The mixture A₅B₃C in a two-dimensional trap, with Gaussian forces

Five bosons A of mass 1, three bosons B of mass 4 and one particle C of mass 3 move in ℝ², each with p²/2m + ½mx² (ħ = ω = 1). A pair at distance r has V = 0 for AA, V = exp(−r²) for AB, V = exp(−r²) for AC, V = exp(−r²) for BB and V = −1.5 exp(−r²) for BC. E is the ground-state energy.

Bounds, including those on the pairs' levels, are rounded outwards (lower ones down, upper ones up); a tiny safety margin can shift even round values. The gap and percentages come from the printed numbers.

The total mass is 5 + 12 + 3 = 20. Post's identity makes H − 1 a sum of pair terms ½wp² + ½kr² + V, with k = mm′/20 and w = (m + m′)²/(20mm′). Bazley's projection certifies their levels.
pair | number | k | w | √(wk) | first order | level ≥
AA | 10 | 1/20 | 1/5 | 0.1000 | 0.1000 + 0 | 0.0999
AB | 15 | 1/5 | 5/16 | 0.2500 | 0.2500 + 0.4444 | 0.5493
AC | 5 | 3/20 | 4/15 | 0.2000 | 0.2000 + 0.4286 | 0.4600
BB | 3 | 4/5 | 1/5 | 0.4000 | 0.4000 + 0.6667 | 0.9824
BC | 3 | 3/5 | 49/240 | 0.3500 | 0.3500 − 0.9474 | −0.7254
So E ≥ 1 + 10 × 0.0999 + 15 × 0.5493 + 5 × 0.4600 + 3 × 0.9824 − 3 × 0.7254 = 13.3095.

The internal kinetic energy of A₅ and B₃ can be reshared, since any normalized mix of pᵢ − P/N, pⱼ − P′/N′ and two species' relative momentum is conjugate to r, with P and P′ their total momenta. A share s from N bosons of total mass M gives like pairs w = 4s/M, and n unlike pairs √w = Σ√(s(N − 1)²/Mn) + √((M + M′)²/20MM′n). A gives 0.38 (was 1/4) to AA, 0.48 (was 3/5) to AB and 0.14 (was 3/20) to AC; B gives 0.17 (was 1/4) to AB, 0.17 (was 3/5) to BB and 0.66 (was 3/20) to BC (0.47 s to optimize).
pair | w, rounded down | √(wk) | first order | level ≥
AA | 0.38 × 4/5 ≥ 0.30400 | 0.12329 | 0.1233 + 0 | 0.1232
AB | [√(0.48 × 16/75) + √(0.17 × 1/45) + √(289/18000)]² ≥ 0.25824 | 0.2273 | 0.2273 + 0.4681 | 0.5330
AC | [√(0.14 × 16/25) + √(16/375)]² ≥ 0.25592 | 0.1959 | 0.1959 + 0.4336 | 0.4568
BB | 0.17 × 1/3 ≥ 0.056666 | 0.2129 | 0.2129 + 0.7898 | 0.8845
BC | [√(0.66 × 1/9) + √(5/48)]² ≥ 0.35230 | 0.4598 | 0.4598 − 0.8492 | −0.5142
Now E ≥ 1 + 10 × 0.1232 + 15 × 0.5330 + 5 × 0.4568 + 3 × 0.8845 − 3 × 0.5142 = 13.6219.

From above take exp(−½Σar²), with a = 0.066 for AA, 0.07 for AB, 0.029 for AC, 0.5 for BB and 1.2 for BC. A pair has ⟨r²⟩ = R and ⟨exp(−r²)⟩ = (1 + R)^(−1), where R is its resistance in a network of conductances a. Modes within A have stiffness 5 × 0.066 + 3 × 0.07 + 1 × 0.029 = 0.569 and within B have stiffness 5 × 0.07 + 3 × 0.5 + 1 × 1.2 = 3.05. Energies are rounded up.
pair | R | (1/2)a(1/m + 1/m′) | (1/2)kR | ⟨V⟩ | all such pairs
AA | 2/0.569 ≈ 3.515 | 0.0660 | 0.0879 | 0 | 1.5390
AB | (4/5)/0.569 + (2/3)/3.05 + 1/1.1894 ≈ 2.4653 | 0.0438 | 0.2466 | 0.2886 | 8.6850
AC | (4/5)/0.569 + 1/0.9579 ≈ 2.450 | 0.0194 | 0.1838 | 0.2899 | 2.4655
BB | 2/3.05 ≈ 0.6557 | 0.1250 | 0.2623 | 0.6040 | 2.9739
BC | (2/3)/3.05 + 1/3.727 ≈ 0.4869 | 0.3500 | 0.1461 | −1.0088 | −1.5381
With the centre of mass, E ≤ 15.1253.

So 13.6219 ≤ E ≤ 15.1253. The gap 1.5034 is 14% of the trial state's Σ|⟨V⟩| = 10.6, and resharing closed 17% of Post's. Gaussians of the unrounded widths overshoot the reshared levels by totals of 0.0794 for AA, 0.8186 for AB, 0.3457 for AC, 0.0750 for BB and 0.0399 for BC, leaving 0.1448 for the trial state's extra kinetic energy and rounding. Repulsion wins, as E is above the free 9.

Changing only AB gives:
V for AB | A's share to AB | Post | reshared | upper
−exp(−r²) | 0.875 | 0.418 | 1.303 | 2.938
0.5 exp(−r²) | 0.44 | 11.583 | 11.910 | 12.782
2 exp(−r²) | 0.6 | 15.109 | 15.386 | 18.951